Spectral gap of a quantum graph with 13 vertices and 21 wires

The wires are AG, BC, BE, CE, CI, FG, FI, GJ, IK, JL, KL, KM of length 1; AB, AC, AH, BD, DH, DL, EF, EH, IJ of length 2. The Hamiltonian is −d²/dx², with ψ continuous and outgoing slopes that add up to zero at each vertex, so λ₁ = 0. Bound the gap λ₂. How far does it rise when two vertices are merged?

Bounds are rounded outwards (lower ones down, upper ones up). Percentages and ratios come from the printed bounds.

Cutting KM disconnects the graph, so rearrangement compares it only with an interval of the same length 30 (Nicaise): λ₂ ≥ π²/900 ≥ 0.0109.

From above, take ψ linear on each wire, with A = −3, B = −4, C = −2, D = −3, E = −4, F = 3, G = 3, H = −8, I = 6, J = 7, K = 10, L = 8, M = 12.

wire | ℓ | ∫ψ′² | ∫ψ | ∫ψ²
AB | 2 | 1/2 | −7 | 74/3
AC | 2 | 1/2 | −5 | 38/3
AG | 1 | 36 | 0 | 3
AH | 2 | 25/2 | −11 | 194/3
BC | 1 | 4 | −3 | 28/3
BD | 2 | 1/2 | −7 | 74/3
BE | 1 | 0 | −4 | 16
CE | 1 | 4 | −3 | 28/3
CI | 1 | 64 | 2 | 28/3
DH | 2 | 25/2 | −11 | 194/3
DL | 2 | 121/2 | 5 | 98/3
EF | 2 | 49/2 | −1 | 26/3
EH | 2 | 8 | −12 | 224/3
FG | 1 | 0 | 3 | 9
FI | 1 | 9 | 9/2 | 21
GJ | 1 | 16 | 5 | 79/3
IJ | 2 | 1/2 | 13 | 254/3
IK | 1 | 16 | 8 | 196/3
JL | 1 | 1 | 15/2 | 169/3
KL | 1 | 4 | 9 | 244/3
KM | 1 | 4 | 11 | 364/3
all | 30 | 278 | 4 | 2459/3

With its mean removed, λ₂ ≤ 278/(2459/3 − 4²/30) = 4170/12287 ≤ 0.3394.

On all such functions, ∫ψ′² − 0.33∫ψ² has the diagonal (1.73, 2.34, 2.95, 0.84, 2.34, 2.06, 2.67, 0.84, 2.95, 2.06, 2.67, 2.06, 0.89) and the off-diagonals −1.055 for ℓ = 1 and −0.61 for ℓ = 2. Of its pivots 1.73, 2.12, 1.98, 0.598, −0.252, 3.53, 4.64, 2.99, 2.20, 1.27, 2.07, 0.829, 0.036, one is negative, so these functions' gap exceeds 0.33. The rest of a general ψ vanishes at the vertices, adds its energy without a cross term, and costs at least π²/4. By Cauchy–Schwarz, 1/λ₂ ≤ 1/0.33 + 4/π², so λ₂ ≥ 0.2910. Dividing the wires into equal elements, the same two arguments give:

length | nodes | lower | upper | width/upper | time
1 | 22 | 0.313 | 0.324 | 3.4% | 2 ms
1/2 | 52 | 0.3149 | 0.3175 | 0.82% | 4 ms
1/4 | 112 | 0.31528 | 0.31592 | 0.20% | 10 ms
1/8 | 232 | 0.31537 | 0.31554 | 0.054% | 50 ms

On a wire of length ℓ, a solution of energy k² is fixed by its end values, which allows an exact count. The number of levels below k² is Σ⌊kℓ/π⌋ plus the number of negative Gaussian pivots of the vertex matrix with diagonal Σ cot kℓ and off-diagonals −1/sin kℓ.

Here every kℓ is below π, so only the pivots count.

k | pivots, A to M | count
0.5616 | 3.03, 3.73, 3.44, 0.977, −0.829, 5.14, 6.87, 4.89, 3.79, 2.17, 3.63, 1.40, 7.6×10⁻⁵ | 1
0.56161 | 3.03, 3.73, 3.44, 0.977, −0.830, 5.14, 6.87, 4.89, 3.79, 2.17, 3.63, 1.40, −5.8×10⁻⁵ | 2

The count alone gives 0.315394 ≤ λ₂ ≤ 0.315406, and its lower bound is 29 times the first one.

Merging is one constraint, so the new gap lies between λ₂ and λ₃. The same count gives λ₃ ≤ 0.4401, and is repeated for eight of the 78 pairs, starting where the trial ψ differs most.

merged | trial ψ at its vertices | new λ₂ ≥ | new λ₂ ≤ | change of midpoint
H with M | −8, 12 | 0.43971 | 0.43972 | +39%
H with I | −8, 6 | 0.40090 | 0.40091 | +27%
G with H | 3, −8 | 0.37144 | 0.37145 | +18%
C with I | −2, 6 | 0.40064 | 0.40065 | +27%
D with G | −3, 3 | 0.32783 | 0.32784 | +3.9%
F with J | 3, 7 | 0.32807 | 0.32808 | +4.0%
K with M | 10, 12 | 0.31857 | 0.31858 | +1.0%
F with G | 3, 3 | 0.31560 | 0.31561 | +0.06%

Among these, the largest rise is 39%, for H with M.